An electron in a layer with image forces and an electric field: local-energy bounds

In effective atomic units, H = −½ d²/dz² − 0.25/z − ½z acts in the 1D continuum region 0 < z < 3, with ψ = 0 on both walls. The 1/z term is the attraction to an image charge. The electric force is 0.5, towards the right wall. Bound E, the lowest level, from both sides.

Bounds, including intermediate ones, are rounded outwards (lower ones down, upper ones up). Gaps and shortfalls come from the printed numbers.

The term −½z is at least −1.5. Removing the wall at z = 3 lowers every level, to the Coulomb level n = 1, so E ≥ −0.25²/(2·1²) − 1.5 ≥ −1.532. A share 0.24 of the kinetic energy holds −0.25/z above its level n = 1, −0.03125/0.24. The other 0.76 sees the empty cavity, whose lowest level exceeds 0.5483, so E ≥ 0.76·0.5483 − 0.03125/0.24 − 1.5 ≥ −1.214. The tangent 0.25/z ≤ (3/32)/z² + 1/6 turns the empty cavity's Bessel order 1/2 into 1/4. That function's first positive zero exceeds 2.78, so E ≥ 2.78²/18 − 1/6 − 1.5 ≥ −1.238.

Put z = 3x and write ψ = f(x). On 0 < x < 1,
  Hf = [−2x f″ − (3 + 54x²)f]/(36x).
The boundary conditions are f(0) = 0 and f(1) = 0. If f > 0 inside, E lies between the extremes of the local energy e = Hf/f (Barta). For e to stay finite, f needs f″(0) = −(3/2)f′(0) and f″(1) = 0.

For f = a₀ + a₁x + a₂x² + a₃x³ + a₄x⁴ that means a₀ = 0, 3a₁ + 4a₂ = 0, a₀ + a₁ + a₂ + a₃ + a₄ = 0 and a₂ + 3a₃ + 6a₄ = 0, so f = 4x − 3x² − 3x³ + 2x⁴ = x(1 − x)(4 + x − 2x²). Then e = (15 − 70x − 18x² + 36x³)/(48 + 12x − 24x²), which is least at x = 1 and greatest at x = 0, so −37/36 ≤ E ≤ 0.3125.

Degree 5 allows:
  f = x(1 − x)(4 + x + 6x² − 6x³) = 4x − 3x² + 5x³ − 12x⁴ + 6x⁵,
  f′ = 4 − 6x + 15x² − 48x³ + 30x⁴,
  f″ = −6 + 30x − 144x² + 120x³,
  36x·Hf = −51x² + 57x³ − 42x⁴ − 288x⁵ + 648x⁶ − 324x⁷,
  e = (−17 + 2x − 12x² − 108x³ + 108x⁴)/(48 + 12x + 72x² − 72x³).
Expand both polynomials in x^j(1 − x)^(4 − j):
j | numerator | denominator | ratio
0 | −17 | 48 | −0.354
1 | −66 | 204 | −0.324
2 | −108 | 396 | −0.273
3 | −194 | 300 | −0.647
4 | −27 | 60 | −0.450
The denominators are positive, so f has no other zero and e is a weighted mean of the ratios. Rows 3 and 2, rounded outwards, prove −0.647 ≤ E ≤ −0.272. Subdivision sharpens that to −0.514 ≤ E ≤ −0.336, with e least near x = 0.84.

Degree 8 does better:
  f = x(1 − x)(12 + 3x + 20x² − 14x³ + 10x⁴ − 26x⁵ + 12x⁶) = 12x − 9x² + 17x³ − 34x⁴ + 24x⁵ − 36x⁶ + 38x⁷ − 12x⁸,
  f′ = 12 − 18x + 51x² − 136x³ + 120x⁴ − 216x⁵ + 266x⁶ − 96x⁷,
  f″ = −18 + 102x − 408x² + 480x³ − 1080x⁴ + 1596x⁵ − 672x⁶,
  36x·Hf = −177x² + 117x³ − 372x⁴ + 1170x⁵ − 1248x⁶ − 66x⁷ + 1980x⁸ − 2052x⁹ + 648x¹⁰,
  e = (−59 − 20x − 144x² + 246x³ − 170x⁴ − 192x⁵ + 468x⁶ − 216x⁷)/(144 + 36x + 240x² − 168x³ + 120x⁴ − 312x⁵ + 144x⁶).
Expand both polynomials in x^j(1 − x)^(7 − j):
j | numerator | denominator | ratio
0 | −59 | 144 | −0.4097
1 | −433 | 1044 | −0.4148
2 | −1503 | 3480 | −0.4319
3 | −2839 | 6612 | −0.4294
4 | −3091 | 7608 | −0.4063
5 | −2205 | 5004 | −0.4406
6 | −695 | 1632 | −0.4259
7 | −87 | 204 | −0.4265
Rows 5 and 4, rounded outwards, prove −0.4407 ≤ E ≤ −0.4062. Subdivision sharpens that to −0.4283 ≤ E ≤ −0.4097, with e least near x = 0.82.

The next level is Δ ≈ 1.62 higher. Polynomials fitted to flatten e about a numerical solution's energy, checked exactly, give:
degree | lower | upper | gap/Δ | seconds
6 | −0.48 | −0.36 | 0.074 | 0.008
8 | −0.4259 | −0.4239 | 0.0012 | 0.01
10 | −0.42506 | −0.42472 | 2.1e-4 | 0.02
12 | −0.4248910 | −0.4248831 | 4.9e-6 | 0.02
15 | −0.424887078 | −0.424887054 | 1.5e-8 | 0.02

At E ≈ −0.4249 the eigenfunction's series begins x − 0.75x² + 1.46x³ − 2.91x⁴ + 1.79x⁵, and f/12 begins x − 0.75x² + 1.42x³ − 2.83x⁴ + 2x⁵. The printed f of degree 8 has ⟨z⟩ ≈ 1.617, against 1.619 for the eigenfunction (both uncertified). Its bounds are 0.011 Δ apart, while its mean energy is only 1.6e-6 Δ above E (from unrounded values). The comparison bounds fall short of the best upper bound by 0.68 Δ (free atom), 0.49 Δ (shared kinetic energy) and 0.50 Δ (inverse-square tangent).

The lowest level of H + gz is concave in g, with slope ⟨z⟩. Local-energy bounds put it above −0.408720 at g = 0.01, above −0.441091 at g = −0.01 and below −0.424887 at g = 0. The two chords give 1.6167 ≤ ⟨z⟩ ≤ 1.6204.